Is there a gap in a weighted Fredkin chain?

Each site of an infinite chain has the states |u⟩, |d⟩, and H = Σhᵢ, where hᵢ acts on 3 consecutive sites as P₁ + P₂ + P₃, with orthogonal projectors on
P₁: |udu⟩ − 3|uud⟩
P₂: 2|dud⟩ − |udd⟩
P₃: |uuu⟩
Bound Δ, the infimum of the positive spectrum over all finite defects and domain walls between zero-energy states.

All bounds are rounded outwards (lower ones down, upper ones up). The percentage width comes from the printed bounds, as does the percentage after “at least”, which is rounded down.

The moves conserve the count N(d). Up to period 3, the repeating pattern on which no term acts is d.

Upper bounds. H maps a finite defect in such patterns only to other shapes and positions of it, and any positive level among these is at least Δ (z is the Bloch phase per step, tried at ±1). A search of hundreds of defects for low levels gave this example:
- …ddd u ddd… only hops, in steps of 1. On it 5H = 5 − 2z − 2z⁻¹. At z = 1 this is 1/5.

On 4 sites, h₁+h₂ splits the strings on which it acts into connected classes:
uuuu: 2
uuud uudu uduu: [[19,−3,0], [−3,10,−3], [0,−3,1]]/10, characteristic polynomial (x − 1)(100x² − 200x + 1), eigenvalues (10 − 3√11)/10, 1, (10 + 3√11)/10
uudd udud: [[11,−7], [−7,9]]/10, characteristic polynomial 2x² − 4x + 1, eigenvalues (2 − √2)/2, (2 + √2)/2
uddu duud dudu: [[2,0,−4], [0,9,−3], [−4,−3,9]]/10, characteristic polynomial x(25x² − 50x + 23), eigenvalues 0, (5 − √2)/5, (5 + √2)/5
uddd dudd ddud: [[1,−2,0], [−2,5,−2], [0,−2,4]]/5, eigenvalues 0, 3/5, 7/5
duuu: 1

On 5 sites, h₁+h₂+h₃ has these lowest classes:
uuuud uuudu uuduu uduuu: [[29,−3,0,0], [−3,20,−3,0], [0,−3,10,−3], [0,0,−3,11]]/10, characteristic polynomial (x − 2)(50x³ − 250x² + 346x − 137), eigenvalues 0.702, 1.30, 2, 2.99
uuudd uudud uuddu uduud ududu: [[21,−7,0,0,0], [−7,18,0,−3,0], [0,0,11,0,−7], [0,−3,0,10,−3], [0,0,−7,−3,10]]/10, eigenvalues 0.272, 0.873, 1.36, 1.81, …
uuddd ududd uddud duudd dudud: [[11,−7,0,0,0], [−7,11,−4,0,0], [0,−4,10,0,−4], [0,0,0,11,−7], [0,0,−4,−7,17]]/10, characteristic polynomial 1250x⁵ − 7500x⁴ + 16175x³ − 15200x² + 6037x − 780, eigenvalues 0.246, 0.574, 1.04, 1.87, …
udduu duuud duudu duduu: [[2,0,0,−4], [0,19,−3,0], [0,−3,10,−3], [−4,0,−3,9]]/10, characteristic polynomial 500x⁴ − 2000x³ + 2465x² − 930x + 1, eigenvalues 0.00108, 0.731, 1.27, 2.00
udddu duddu dduud ddudu: [[2,−4,0,0], [−4,10,0,−4], [0,0,9,−3], [0,−4,−3,9]]/10, characteristic polynomial x(x − 1)(25x² − 50x + 19), eigenvalues 0, (5 − √6)/5, 1, (5 + √6)/5
udddd duddd ddudd dddud: [[1,−2,0,0], [−2,5,−2,0], [0,−2,5,−2], [0,0,−2,4]]/5, characteristic polynomial x(x − 1)(25x² − 50x + 17), eigenvalues 0, (5 − 2√2)/5, 1, (5 + 2√2)/5
dduuu: 1

A short certificate, checked exactly, is M = 0.54{h₁,h₂} + 0.46{h₂,h₃} + {h₁,h₃} + ΣᵢΣ_P aᵢ(P) Pᵢ ≥ 0, where h = ΣP:
projector | a₁, a₂, a₃ | 1 − Σa
P₁ | 0.38, 0.28, 0.28 | 0.06
P₂ | 0.25, 0.45, 0.24 | 0.06
P₃ | −0.5, 1.08, 0.36 | 0.06
The anticommutators have total weight 1 at each distance up to 2, as in H², and farther terms commute and have products ≥ 0. So the translates of M add up to at most H² − 0.06H, and Δ ≥ 0.06.

Lower bounds. Let εₘ be the least nonzero level of m consecutive terms with open ends. Terms more than 2 apart commute, so their products are ≥ 0, and ‖h‖ ≤ 1. Squaring the block and adding its translates, as Knabe did, then gives Δ ≥ (mεₘ − 2²)/(m − 2), which no length below makes positive. More flexibly, a semidefinite program makes Σᵢⱼhᵢhⱼ/(m − |i − j|) − γΣhᵢ/m + Y⊗1 − 1⊗Y ≥ 0 on the block, where Y acts on the excited states of m − 1 terms, within each class of strings that they connect. Over all translates Y cancels and only distant products are missing, so H² ≥ γH and Δ ≥ γ.
m | largest matrix | εₘ ≥ | in the class of | unknowns in Y | γ | seconds
3 | 5 | 0.00107 | udduu | 17 | 0.199999 | 0.07
4 | 9 | 0.000259 | uddduu | – | not run | 0.02
5 | 14 | 0.00006 | udddduu | – | not run | 0.03
6 | 28 | 0.00001 | uddddduu | – | not run | 0.04
7 | 48 | 0.000004 | udddddduu | – | not run | 0.07
8 | 90 | 0.000001 | uddddddduu | – | not run | 0.1
9 | 165 | 0.0000002 | udddddddduu | – | not run | 0.2

What mattered at m = 3. Each version of that inequality is limited by a worst block state (uncertified), whose products at distance 0, 1, … add up to about the best γ, in units of its energy. With Y = 0 it has <1, 50, 50% of its energy on successive terms, whereas Y forces equal shares.
version | % of its energy in the leading parts of h | products by distance | γ
Y = 0 | P₁: 55, P₃: 45, the rest: <1 | 1.000, −1.498, ≈0 | none
full | P₂: 100 | 1.000, −0.800, ≈0 | 0.199999

So 0.199999 ≤ Δ ≤ 1/5, a width of under 0.001% of the upper bound. The level ε₉ ≤ 0.0000003, with ≈0, ≈0, ≈0, ≈0, ≈0, <1, 1, 50, 49% of its energy on successive terms, lies at least 99% below Δ: the ends put it inside the bulk gap.